Barta's bound for the XXZ model on a pair of 5-rings joined through a linking site

For 11 spins 1/2, H = Σ (−SᵢˣSⱼˣ − SᵢʸSⱼʸ + SᵢᶻSⱼᶻ) over 12 bonds: 1–2, 1–5, 1–11, 2–3, 3–4, 4–5, 6–7, 6–10, 6–11, 7–8, 8–9, 9–10. Bound the lowest energy E with total Sᶻ = 1/2, and the step from E to the lowest energy with Sᶻ = 3/2.

Bounds are rounded outwards (lower ones down, upper ones up) unless marked “about”. Errors and the step's range come from the printed bounds.

Every exchange element is −1/2, though the graph has odd loops, so E ≥ min Hψ/ψ for any ψ > 0 on the 462 configurations with 5 spins down. If a counts antiparallel bonds, ψ = 1 has Hψ/ψ = 3 − a. As a is at most 10 and averages 12×2×5×6/(11×10) = 72/11, −7 ≤ E ≤ −3.545.

Take ψ = tᵃ with t = 1.38. Exchanging an antiparallel bond's spins adds −½t^(the change in a) to the diagonal energy. The worst configuration at each a:
a | configurations | down spins of the worst | Hψ/ψ
10 | 21 | {2,4,7,9,11} | −2 − ½(2 + 4t⁻¹ + 4t⁻²) ≥ −5.500
9 | 38 | {2,4,6,8,11} | −1.5 − ½(2t + 2 + 2t⁻¹ + 3t⁻²) ≥ −5.393
8 | 74 | {3,4,7,9,11} | −1 − ½(2t² + t + 1 + 2t⁻¹ + 2t⁻²) ≥ −5.345
7 | 104 | {3,4,6,8,11} | −0.5 − ½(t³ + 2t² + t + 1 + t⁻¹ + t⁻²) ≥ −5.534
6 | 83 | {3,4,8,9,11} | −½(4t² + 2t) ≥ −5.189
5 | 100 | {1,2,5,7,8} | 0.5 − ½(2t³ + 3t²) ≥ −4.985
4 | 32 | {2,3,4,7,8} | 1 − ½(2t³ + 2t²) ≥ −3.533
3 | 8 | {1,2,3,4,11} | 1.5 − ½(t³ + t + 1) ≥ −1.005
1 | 2 | {1…5} | 2.5 − ½(t³) ≥ 1.185
So E ≥ −5.534. Raising t worsens the row a = 7, and lowering it a = 10. Numerically, those values of a hold 12% and 38% of the true state's weight.

For comparison, H is half the sum of the stars of 2 and 3 bonds around every site, with the minima −(2 + 2)/4 and −(3 + 2)/4, so E ≥ ½(−9×1 − 2×1.25) = −5.75.

The eigenvector certifies −5.00581 ≤ E ≤ −5.00580. Barta's and Rayleigh's bounds, each optimized, with parameters counted after symmetry and errors relative to that upper end:
  tᵃ (1 parameter): −5.511 (10%) and −4.853 (3.1%)
  a factor per bond and site (7 parameters): −5.254 (5.0%) and −4.889 (2.3%)
  + pairs at distance 2 (12 parameters): −5.127 (2.4%) and −4.9997 (0.12%)
  + all pairs (14 parameters): −5.109 (2.1%) and −5.0003 (0.11%)
Rayleigh's best t is about 1.608, and at its unrounded value Barta's bound is about −7.5.

With 4 spins down, such functions give [−4.598, −4.53906]. So by them alone the step lies between −4.598 + 5.0003 = 0.4023 and −4.53906 + 5.109 = 0.56994. That sector's eigenvector certifies [−4.53985, −4.53984], and the two eigenvectors narrow the difference to [0.46595, 0.46597].